A lower bound from overlapping impurity models for an 11-site piece of the triangular lattice in the Hubbard model

The sites, with one orbital each, lie on a triangular grid:

   1   2
 3       4   5   6
   7   8       9
    10  11

The 14 nearest-neighbour bonds are 1–2, 4–5–6, 7–8, 10–11, 1–3, 2–4, 3–7, 4–8, 5–9, 6–9, 7–10, 8–10 and 8–11. The Hamiltonian is H = −t Σ hᵢⱼ + U Σ nᵢ↑nᵢ↓, where hᵢⱼ = Σσ (c†ᵢσ cⱼσ + h.c.) hops along a bond. Here t = 1 and U = 4, so energies are in units of t.

We bound E₀, the lowest energy of this finite lattice model with 11 electrons, by writing H as small impurity models plus free electrons.

Bounds are rounded outwards (lower ones down, upper ones up). Gaps and their percentages come from the printed numbers.

The one-electron levels are −2.842, −2.177, −1.541, −1.033, −0.150, 0.571, 1 (twice), 1.277, 1.656 and 2.240, so 11 free electrons leave an open shell, with one in the orbital at 0.571. The best determinant found gives −5.583 and a Lanczos vector of spin 1/2 over 213,444 determinants gives E₀ ≤ −6.743. The difference, 1.160, serves as the correlation energy.

Let P be the spin-summed density matrix of free electrons at a temperature τ. For τ = 1, the best of seven tried for single sites, the chemical potential is 0.11 and the occupations, each rounded from its full value, are 1.90, 1.81, 1.68, 1.51, 1.13, 0.77, 0.58 (×2), 0.47, 0.35 and 0.21. In P, site i is tied to just one other orbital, its bath fᵢ ∝ Σ Pᵢⱼcⱼ over j ≠ i. Since 4n↑n↓ = 2(n − 1)² + 2(n − 1), we take from H, for each site, the two-orbital piece 2(nᵢ − 1)² − vΣσ(c†ᵢσfᵢσ + h.c.) + a(nᵢ − 1) + b(Σσ f†ᵢσfᵢσ − 1), with fᵢ normalized. What remains has no interaction, and the lowest energies of all the parts add up to a lower bound, although the fᵢ overlap. A piece's lowest energy is taken over all electron numbers. Below, fᵢ is row i of 100P, rounded and without its smallest entries, for the first of the equivalent sites; v, a and b are tuned; and the slack is the piece's mean in the symmetry-averaged trial state less its bound.

sites | fᵢ ∝ | v | a | b | energy ≥ | slack
1 | 41c₂ + 41c₃ − 4c₈ − 2c₅ − 2c₁₀ | 0.71 | −0.42 | −0.17 | −0.7417 | 0.122
2 | 41c₁ + 39c₄ − 4c₇ − 2c₆ − 2c₉ − 2c₁₀ − 2c₁₁ | 0.47 | −0.45 | −0.22 | −0.3755 | 0.123
3 | 41c₁ + 39c₇ − 4c₄ − 4c₁₁ − 2c₈ − 2c₁₀ | 0.52 | −0.43 | −0.15 | −0.4478 | 0.124
4 | 39c₂ + 36c₅ + 35c₈ − 4c₃ − 4c₁₀ − 3c₆ − 3c₉ − 2c₇ − 2c₁₁ | 0.79 | −0.37 | −0.25 | −0.8711 | 0.154
5 | 38c₆ + 38c₉ + 36c₄ − 2c₁ − 2c₇ − 2c₁₀ − 2c₁₁ | 0.64 | −0.13 | −0.47 | −0.6337 | 0.170
6, 9 | 40c₉ + 38c₅ − 3c₄ − 2c₂ − 2c₈ | 0.58 | −0.16 | −0.39 | −0.5352 | 0.091
7 | 39c₃ + 34c₁₀ + 33c₈ − 5c₁₁ − 4c₂ − 2c₄ − 2c₅ | 0.65 | −0.48 | −0.44 | −0.6403 | 0.171
8 | 35c₄ + 35c₁₀ + 35c₁₁ + 33c₇ − 4c₁ − 2c₃ − 2c₆ − 2c₉ | 0.69 | −0.11 | −0.47 | −0.7143 | 0.170
10 | 37c₁₁ + 35c₈ + 34c₇ − 4c₄ − 2c₁ − 2c₂ − 2c₃ − 2c₅ | 0.62 | −0.15 | −0.44 | −0.5991 | 0.106
11 | 37c₁₀ + 35c₈ − 5c₇ − 4c₃ − 2c₂ − 2c₄ − 2c₅ | 0.53 | −0.35 | −0.32 | −0.4574 | 0.149

The 11 pieces add up to at least −6.5513. H's one-body matrix less theirs has eigenvalues e = 0.1474, 0.4183, 0.5167, 0.5252, 0.5314, 0.5326, 0.5336, 0.5395, 0.7180, 1.0235 and 1.4339, and the remainder is Σ e(n − 1) over those orbitals. With 11 electrons Σ e(n − 1) is at least −2.110, so E₀ ≥ −2.11 − 6.5513 = −8.6613. The 11 pieces' slacks add up to 1.471, which is 77% of the 1.9183 between this and the upper bound.

With P unrounded, τ sets how far the baths reach. A piece can also be a bond with its baths (orthogonalized to it and each other), any one-body terms and tuned shares of U. Each bound is found and verified in about 0.2 s for sites and 1.4 s for bonds, and gaps are shares of the correlation energy.

τ | neighbours' share of Σ Pᵢⱼ², i ≠ j | E₀ ≥ from 11 sites | gap | E₀ ≥ from 14 bonds | gap
0.1 | 86% | −9.494 | 237% | −7.954 | 104%
0.2 | 88% | −9.270 | 218% | −7.885 | 98%
0.3 | 91% | −9.041 | 198% | −7.798 | 91%
0.5 | 95% | −8.798 | 177% | −7.666 | 80%
0.7 | 98% | −8.666 | 166% | −7.576 | 72%
1 | 99% | −8.625 | 162% | −7.507 | 66%
2 | 99.9% | −8.719 | 170% | −7.583 | 72%

Without baths, the bounds and gaps are −14.383 (659%) for sites, −12.435 (491%) for bonds, −9.141 (207%) for triples and −7.806 (92%) for connected sets of four. At best, −7.507 ≤ E₀ ≤ −6.743. At other U, the best of those temperatures give:

U | best determinant | E₀ ≤ | τ | E₀ ≥ from sites | gap | τ | E₀ ≥ from bonds | gap
0.5 | −13.5083 | −13.5451 | 0.3 | −13.7775 | 632% | 0.2 | −13.6286 | 227%
1 | −12.110 | −12.258 | 0.3 | −12.750 | 332% | 0.3 | −12.472 | 145%
2 | −9.351 | −9.955 | 0.7 | −11.042 | 180% | 0.5 | −10.462 | 84%
8 | −2.949 | −3.859 | 2 | −5.844 | 218% | 2 | −4.472 | 67%